Barta's bound for the XXZ model on a 16-site fragment of the triangular lattice

For 16 spins 1/2, H = Σ (−SᵢˣSⱼˣ − SᵢʸSⱼʸ − 0.5 SᵢᶻSⱼᶻ) over 23 bonds: 1–2, 2–4, 2–5, 3–4, 3–7, 4–5, 4–7, 5–6, 5–8, 6–8, 6–9, 8–9, 8–11, 9–11, 9–12, 10–13, 10–14, 11–12, 12–13, 12–15, 13–14, 13–15, 15–16. Bound the lowest energy E with total Sᶻ = 0, and the step from E to the lowest energy with Sᶻ = 1.

Bounds are rounded outwards (lower ones down, upper ones up) unless marked “about”, and the stars' minima are rounded down. Errors and the step's range come from the printed bounds.

Every exchange element is −1/2, though the graph has odd loops, so E ≥ min Hψ/ψ for any ψ > 0 on the 12,870 configurations with 8 spins down. If a counts antiparallel bonds, ψ = 1 has Hψ/ψ = −2.875 − 0.25a. As a is at most 17 and averages 23×2×8×8/(16×15) = 184/15, −7.125 ≤ E ≤ −5.941.

Take ψ = tᵃ with t = 1.05. Exchanging an antiparallel bond's spins adds −½t^(the change in a) to the diagonal energy. The worst configuration at each a:
a | configurations | down spins of the worst | Hψ/ψ
17 | 82 | {1,3,4,6,8,10,12,15} | 1.375 − ½(4 + 6t⁻¹ + 7t⁻²) ≥ −6.657
16 | 596 | {1,3,5,6,10,11,12,15} | 1.125 − ½(8 + 6t⁻¹ + 2t⁻²) ≥ −6.640
15 | 1442 | {1,3,4,6,9,10,12,15} | 0.875 − ½(t² + 4t + 6 + 2t⁻¹ + 2t⁻²) ≥ −6.636
14 | 1924 | {1,3,4,6,9,10,12,13} | 0.625 − ½(t² + 6t + 5 + t⁻¹ + t⁻²) ≥ −6.506
13 | 2238 | {1,3,5,6,8,10,13,15} | 0.375 − ½(2t³ + 3t² + 2t + 6) ≥ −6.487
12 | 2196 | {1,3,6,7,9,10,12,13} | 0.125 − ½(t³ + 4t² + 5t + 2) ≥ −6.284
11 | 1774 | {1,3,6,7,9,12,13,15} | −0.125 − ½(2t³ + 7t² + 2t) ≥ −6.192
10 | 1180 | {2,3,4,5,10,12,13,15} | −0.375 − ½(2t⁴ + 2t³ + 4t² + 2) ≥ −5.954
9 | 678 | {1,3,6…11} | −0.625 − ½(2t⁴ + 2t³ + 4t² + 1) ≥ −5.704
8 | 398 | {3,6…11,14} | −0.875 − ½(2t⁴ + 2t³ + 4t²) ≥ −5.454
7 | 230 | {1,2,3,4,7,9,11,12} | −1.125 − ½(2t⁴ + 4t³ + t²) ≥ −5.208
6 | 80 | {1,2,5,6,8,9,10,11} | −1.375 − ½(2t⁴ + 2t³ + t² + 1) ≥ −4.800
5 | 34 | {2,3,4,5,7,10,13,14} | −1.625 − ½(2t⁴ + 2t³ + t²) ≥ −4.550
4 | 16 | {1,2,5,6,8,9,11,12} | −1.875 − ½(2t⁴ + 2t³) ≥ −4.249
3 | 2 | {1…8} | −2.125 − ½(2t³ + t²) ≥ −3.834
So E ≥ −6.657. Raising t worsens the row a = 15, and lowering it a = 17. Numerically, those values of a hold 24% and 2.0% of the true state's weight.

For comparison, a star of d bonds with Sᶻ = m has its lowest level at −Δ/4 − ½√((d+1)²/4 + (Δ² − 1)m²) if |m| ≤ (d − 1)/2, where Δ = −0.5 is the zz coupling. Its polarized states, at Δd/4, lie higher. H is half the sum of the stars of 1, 2, 3 and 4 bonds around every site, with the minima 0.125 − 2/4, 0.125 − ½√(1.5² − 0.75×0.5²), 0.125 − 4/4 and 0.125 − ½√(2.5² − 0.75×0.5²), so E ≥ ½(−2×0.375 − 4×0.594 − 4×0.875 − 6×1.107) = −6.634.

The eigenvector certifies −6.19110 ≤ E ≤ −6.19109. Barta's and Rayleigh's bounds, each optimized, with parameters counted after symmetry and errors relative to that upper end:
  tᵃ (1 parameter): −6.637 (7.2%) and −6.098 (1.5%)
  a factor per bond (11 parameters, 0.1 s): −6.463 (4.4%) and −6.139 (0.84%)
  + pairs at distance 2 (22 parameters, 0.5 s): −6.317 (2.0%) and −6.174 (0.28%)
  + all pairs (43 parameters, 1 s): −6.216 (0.40%) and −6.19091 (0.0029%)
Rayleigh's best t is about 1.140, and at its unrounded value Barta's bound is about −7.3.

With 7 spins down, such functions give [−6.176, −6.14288]. So by them alone the step lies between −6.176 + 6.19091 = 0.01491 and −6.14288 + 6.216 = 0.07312. That sector's eigenvector certifies [−6.14314, −6.14313], and the two eigenvectors narrow the difference to [0.04795, 0.04797].